Two qubits with Heisenberg exchange, and two modes with bond and transverse coupling

With Pauli matrices X, Y, Z and untruncated oscillators a and b, in units of a's quantum,
H = 0.25(Z₁ + Z₂) + 0.25(X₁X₂ + Y₁Y₂ + Z₁Z₂) + a†a + 1.5b†b + 0.15(X₁X₂ + Y₁Y₂ + Z₁Z₂)(a + a†) + 0.4X₁(b + b†).
Bound the ground energy E from below, by sums of squares and by constraints on the ground state's moments.

Bounds are rounded outwards (lower ones down, upper ones up). Gaps and percentages come from the printed numbers, unless stated otherwise.

H is real and commutes with Z₁Z₂(−1)^(b†b). A Ritz state with up to 8 quanta gives E ≤ −1.00971589, which is S ≈ 0.260 below the uncoupled level at −0.750. Dropping the squares A†A with A = 0.15(X₁X₂ + Y₁Y₂ + Z₁Z₂) + a and 1.5A†A with A = (4/15)X₁ + b leaves −209/1200 + 0.25(Z₁ + Z₂) + 0.295(X₁X₂ + Y₁Y₂ + Z₁Z₂), so E ≥ −1.0592, a gap of 0.19 S.

Any other squares A†A may be dropped too, if what remains acts on the qubits alone. Letting A combine a, a†, b, b† and qubit operators of the same symmetry gives −1.0168, closing 86% of that gap. Further terms in A, the best pair first, with the runners-up in brackets:
iY₁Z₂b and iY₁Z₂b†: −1.0117, 96% closed (in their place, the pair with iY₁Z₂a would reach about −1.0117 and that with iZ₁Y₂b −1.0117).
X₁b and X₁b†: −1.01043, 99% closed (in their place, the pair with X₂b would reach about −1.01046 and that with Z₁Z₂b −1.01081).
Y₁Y₂a and Y₁Y₂a†: −1.00990, 99.6% closed (in their place, the pair with Z₁Z₂a would reach about −1.00992 and that with iY₁X₂a −1.01028).

Pruned and rounded, such a certificate is H = R + Σ Qᵢⱼvᵢ†vⱼ, with Q positive semidefinite and given by its lower triangle:
v = (1, Z₂, iX₁Y₂, Y₁Y₂, Z₁Z₂, a, X₁b, Y₁Y₂a, iY₁Z₂b, iY₁Z₂b†),
Q = [0.331; 0.08, 0.025; 0.071, 0.022, 0.022; 0.233, 0.062, 0.058, 0.184; 0.008, 0.022, 0.009, 0.005, 0.202; −0.073, 0, 0, 0.002, 0.15, 0.5; 0, 0, 0, 0, 0, 0, 0.001; 0.148, 0, 0, 0.073, −0.15, 0, 0, 0.5; 0.079, 0.023, −0.021, −0.063, 0.384, 0, 0, 0, 1.475; 0.079, 0.023, 0.021, 0.063, 0.016, 0, 0, 0, 0, 0.024].
Expanding reproduces H's terms with oscillators, for example:
X₁b: 0.384 + 0.016 = 0.4
X₁X₂a: 0.15
Y₁Y₂a: 0.148 + 0.002 = 0.15
Z₁Z₂a: 0.15
a†a: 0.5 + 0.5 = 1
b†b: 0.001 + 1.475 + 0.024 = 1.5
a: −0.073 + 0.073 = 0
iY₁b: 0.023 − 0.023 = 0
X₂b: 0.063 − 0.063 = 0
iY₁Z₂b: 0.079 − 0.079 = 0
What remains is R = −0.788 + 0.09(Z₁ + Z₂) + 0.216(X₁X₂ − Y₁Y₂) + 0.234Z₁Z₂, whose lowest eigenvalue gives E ≥ −1.022. This short version closes 75% of the first gap.

Allowing every A that is linear in the oscillators is the same as minimizing ⟨H⟩ over moments of degree 2 with all ⟨A†A⟩ ≥ 0, and gives −1.009761. An eigenstate also has ⟨[H, O]⟩ = 0, which that optimum violates. Of the most violated cases, these four gain most, with shares from unrounded bounds:
[H, Z₁a] = −0.15Z₂ + 0.15i(X₁Y₂ − Y₁X₂) − Z₁a + 0.5i(X₁Y₂a − Y₁X₂a) − 0.8i(Y₁ab + Y₁b†a) + 0.3i(X₁Y₂a² + X₁Y₂a†a − Y₁X₂a² − Y₁X₂a†a) has the mean −0.0021. Imposed alone, it closes 4.7% of what is left.
[H, Z₂a] = −0.15Z₁ − 0.15i(X₁Y₂ − Y₁X₂) − Z₂a − 0.5i(X₁Y₂a − Y₁X₂a) − 0.3i(X₁Y₂a² + X₁Y₂a†a − Y₁X₂a² − Y₁X₂a†a) has the mean 0.0017. Imposed alone, it closes 3.3% of what is left.
[H, iX₁Y₂a] = 0.15(Z₁ − Z₂) − 0.15iY₁X₂ + 0.5(Z₁a − Z₂a) + 0.5(X₁X₂a − Y₁Y₂a) − iX₁Y₂a + 0.3(Z₁a² + Z₁a†a − Z₂a² − Z₂a†a) has the mean 0.0019. Imposed alone, it closes 1.9% of what is left.
[H, iY₁X₂a] = −0.15(Z₁ − Z₂) − 0.15iX₁Y₂ − 0.5(Z₁a − Z₂a) + 0.5(X₁X₂a − Y₁Y₂a) − iY₁X₂a − 0.3(Z₁a² + Z₁a†a − Z₂a² − Z₂a†a) − 0.8(Z₁X₂ab + Z₁X₂b†a) has the mean −0.0019. Imposed alone, it closes 1.9% of what is left.
A ground state has ⟨O†[H, O]⟩ ≥ 0 as well, since O cannot lower its energy. The cases that limit the fourth moments are
O = a²: ⟨0.3(X₁X₂a†²a + Y₁Y₂a†²a + Z₁Z₂a†²a) + 2a†²a²⟩ ≤ 0.
O = ab: ⟨0.4X₁a†b†a + 0.15(X₁X₂a†b†b + Y₁Y₂a†b†b + Z₁Z₂a†b†b) + 2.5a†b†ab⟩ ≤ 0.
O = b²: ⟨0.8X₁b†²b + 3b†²b²⟩ ≤ 0.

In the table O runs over the products whose commutator fits the degree, and ⟨Oᵢ†[H, Oⱼ]⟩ is a positive matrix.
constraints | moments | lower bound | gap/S | time
degree 2: squares | 65 | −1.009761 | 1.7e-4 | 20 ms
and [H, O] | 65 | −1.009740 | 9.3e-5 | 30 ms
and O†[H, O] | 65 | −1.009738 | 8.5e-5 | 60 ms
degree 4: squares alone | 291 | −1.009761 | 1.7e-4 | 0.2 s
and O†[H, O] for O = a², ab, b² | 291 | −1.00971620 | 1.2e-6 | 0.2 s
and [H, O] | 291 | −1.00971599 | 3.8e-7 | 0.3 s
and O†[H, O] | 291 | −1.00971590* | 3.8e-8 | 0.9 s
*Proved, but the solver was too inaccurate to tell whether these constraints give more.
Squares of degree 4 alone gain nothing, as their quartic terms cannot cancel. The solver's residuals are bounded with the ground state's ‖aᵏψ‖ ≤ 0.45ᵏ and ‖bᵏψ‖ ≤ (4/15)ᵏ, which follow from taking those powers for O. Maximizing ⟨H⟩ under the last row's constraints gives E ≤ −1.0097158 with no trial state.

With ⟨H⟩ held below the Ritz bound, the sixth row encloses these moments of the equal mixture of ground states:
moment | first row's optimum (uncertified) | proved
⟨Z₁⟩ | 0.007 | [0.0078, 0.0079]
⟨Z₂⟩ | −0.022 | [−0.0233, −0.0232]
⟨X₁X₂⟩ | −0.998 | [−0.9984, −0.9983]
⟨Y₁Y₂⟩ | −0.958 | [−0.9587, −0.9586]
⟨Z₁Z₂⟩ | −0.957 | [−0.9574, −0.9573]
⟨X₁b⟩ | −0.146 | [−0.1462, −0.1461]
⟨X₁X₂a⟩ | −0.437 | [−0.4370, −0.4369]
⟨Y₁Y₂a⟩ | −0.426 | [−0.4257, −0.4256]
⟨Z₁Z₂a⟩ | −0.426 | [−0.4255, −0.4254]